Sums of squares for a spin-½ chain with XZX, XZ, ZX and Z terms

Each site n ∈ ℤ has a spin ½, with Pauli matrices Xₙ, Yₙ, Zₙ, and

H = Σₙ [XₙZₙ₊₁Xₙ₊₂ + 0.25 (XₙZₙ₊₁ + ZₙXₙ₊₁) + 2 Zₙ].

Bound the ground-state energy per site, e, by writing H as a constant plus squares.

Bounds are rounded outwards (lower ones down, upper ones up). Gaps come from the printed numbers.

Term by term, e ≥ −3.5. Anticommuting terms do better, with a term shared among its translates where that helps: (X₁Z₂X₃ + 2Z₁)² = 5, (0.125X₁Z₂ + 0.125X₂Z₃)² = 0.03125 and (0.125Z₁X₂ + 0.125Z₂X₃)² = 0.03125, so e ≥ −√5 − √0.03125 − √0.03125 ≥ −2.590.

A square A†A has a nonnegative mean, and a Pauli string's lies in [−1, 1]. Write ≃ for equality once summed over translates.
A = 11 + 8Z₁ − X₂ + 3X₁Z₂ + 4X₁Z₂X₃ has A†A = 211 + 176Z₁ − 22X₂ + 24X₃ + 66X₁Z₂ − 16Z₁X₂ + 88X₁Z₂X₃ ≃ 211 + 2X₁ + 176Z₁ + 66X₁Z₂ − 16Z₁X₂ + 88X₁Z₂X₃.
B = 12 − X₂ + 9Z₃ + 3Z₂X₃ + 5X₁Z₂X₃ has B†B = 260 + 30X₁ − 24X₂ + 216Z₃ − 18X₂Z₃ + 72Z₂X₃ + 120X₁Z₂X₃ ≃ 260 + 6X₁ + 216Z₁ − 18X₁Z₂ + 72Z₁X₂ + 120X₁Z₂X₃.
The summand of H is then ≃ 0.00505 A†A + 0.00463 B†B − 2.26935 − 0.03788 X₁ + 0.11112 Z₁ + 0.00004 X₁Z₂ − 0.00256 Z₁X₂, so e ≥ −2.26935 − 0.03788 − 0.11112 − 0.00004 − 0.00256 = −2.42095.

A better choice:
C = 4X₁Y₂ − 2iY₁Y₂ + 5iX₂X₃ + 4X₂Y₃ − Y₂Z₃ has C†C = 62 + 16Z₁ + 40Z₃ + 8Z₂X₃ − 8X₁Z₃ + 40X₁Z₂X₃ + 16Y₁Z₂Y₃ ≃ 62 + 56Z₁ + 8Z₁X₂ − 8X₁Z₃ + 40X₁Z₂X₃ + 16Y₁Z₂Y₃.
D = 11X₃ − 10iY₃ + 3Z₅ + 2iY₁Z₂ − iY₂Z₃ + 5Z₄X₅ + iX₁Y₃ has D†D = 261 − 20X₁ + 220Z₃ − 22Y₂Y₃ − 22X₁Z₃ + 66X₃Z₅ − 40Y₁Z₂Y₃ + 110X₃Z₄X₅ ≃ 261 − 20X₁ + 220Z₁ − 22Y₁Y₂ + 44X₁Z₃ + 110X₁Z₂X₃ − 40Y₁Z₂Y₃.
E = 11X₃ − 10iY₃ + 3Z₄ + 2iY₁Z₂ − iY₂Z₃ + 3Z₄X₅ + iX₁Y₃ has E†E = 245 − 20X₁ + 220Z₃ + 18X₅ − 22Y₂Y₃ + 66X₃Z₄ − 22X₁Z₃ − 40Y₁Z₂Y₃ + 66X₃Z₄X₅ ≃ 245 − 2X₁ + 220Z₁ + 66X₁Z₂ − 22Y₁Y₂ − 22X₁Z₃ + 66X₁Z₂X₃ − 40Y₁Z₂Y₃.
F = 3X₂ − 3iY₂ + X₁X₂ − 2iX₁Y₂ + 2iY₁Z₂ − 2Z₁Z₂ has F†F = 31 + 10X₁ + 22Z₂ + 18X₁Z₂ + 16Y₁Y₂ + 20Z₁X₂ ≃ 31 + 10X₁ + 22Z₁ + 18X₁Z₂ + 16Y₁Y₂ + 20Z₁X₂.
The summand of H is then ≃ 0.0128 C†C + 0.00326 D†D + 0.00186 E†E + 0.007 F†F − 2.31716 − 0.00108 X₁ + 0.0028 Z₁ + 0.00124 X₁Z₂ + 0.00064 Y₁Y₂ + 0.0076 Z₁X₂ − 0.00012 X₁Z₃ + 0.00664 X₁Z₂X₃, so e ≥ −2.33728, after subtracting the sizes of the leftover strings.

Matrix-product states of bond dimension χ give e ≤ −2.256 (χ = 2) and −2.2725 (χ = 4 to 32). From its unrounded means, the best has ⟨C†C⟩ = 1.73, ⟨D†D⟩ = 3.9, ⟨E†E⟩ = 4.2 and ⟨F†F⟩ = 1.59. With their weights these contribute 0.0221 + 0.0127 + 0.0078 + 0.0111 = 0.0537 to its excess of about 0.0648 over −2.33728, and the leftover strings the rest. The best product state found has −2.1679, which puts the correlation energy at about 0.1046. Gaps to −2.2725 below are fractions of that.

A semidefinite program finds the best squares built from all strings, of limited length, in a window of sites, with leftover terms of H bounded by their size:

most factors | most sites spanned | window | strings | e ≥ | gap | time
1 | 1 | 4 | 13 | −3.060 | 753% | 0.01 s
1 | 1 | 12 | 37 | −3.060 | 753% | 0.03 s
2 | 2 | 4 | 40 | −2.340 | 65% | 0.02 s
2 | 2 | 10 | 112 | −2.2786 | 5.8% | 0.3 s
2 | 3 | 6 | 100 | −2.285 | 12% | 0.2 s
3 | 3 | 4 | 112 | −2.340 | 65% | 0.1 s
3 | 3 | 6 | 208 | −2.285 | 12% | 2 s
2 | 3 | 10 | 184 | −2.2742 | 1.6% | 2 s

So −2.2742 ≤ e ≤ −2.2725. The lower bound comes from the row (2, 3, 10), by a separate certificate that is not printed. The row (2, 2, 10) falls from −2.2786 to −2.284 when the squares may not use Xₙ anywhere, −2.2826 without Yₙ, −2.2816 without YₙXₙ₊₁, −2.2816 without XₙYₙ₊₁, −2.2807 without XₙXₙ₊₁, −2.2806 without ZₙXₙ₊₁, −2.2806 without XₙZₙ₊₁ and −2.2804 without YₙYₙ₊₁. Other strings, which it uses no more than these, were not tested.

uncertified mean | best row's optimum | trial state
XₙZₙ₊₁Xₙ₊₂ | −0.381 | −0.375
XₙZₙ₊₁ | −0.443 | −0.447
ZₙXₙ₊₁ | −0.443 | −0.447
Zₙ | −0.836 | −0.837
Xₙ | 0.447 | 0.452
YₙYₙ₊₁ | 0.089 | 0.092
XₙZₙ₊₂ | −0.314 | −0.320
YₙZₙ₊₁Yₙ₊₂ | 0.168 | 0.164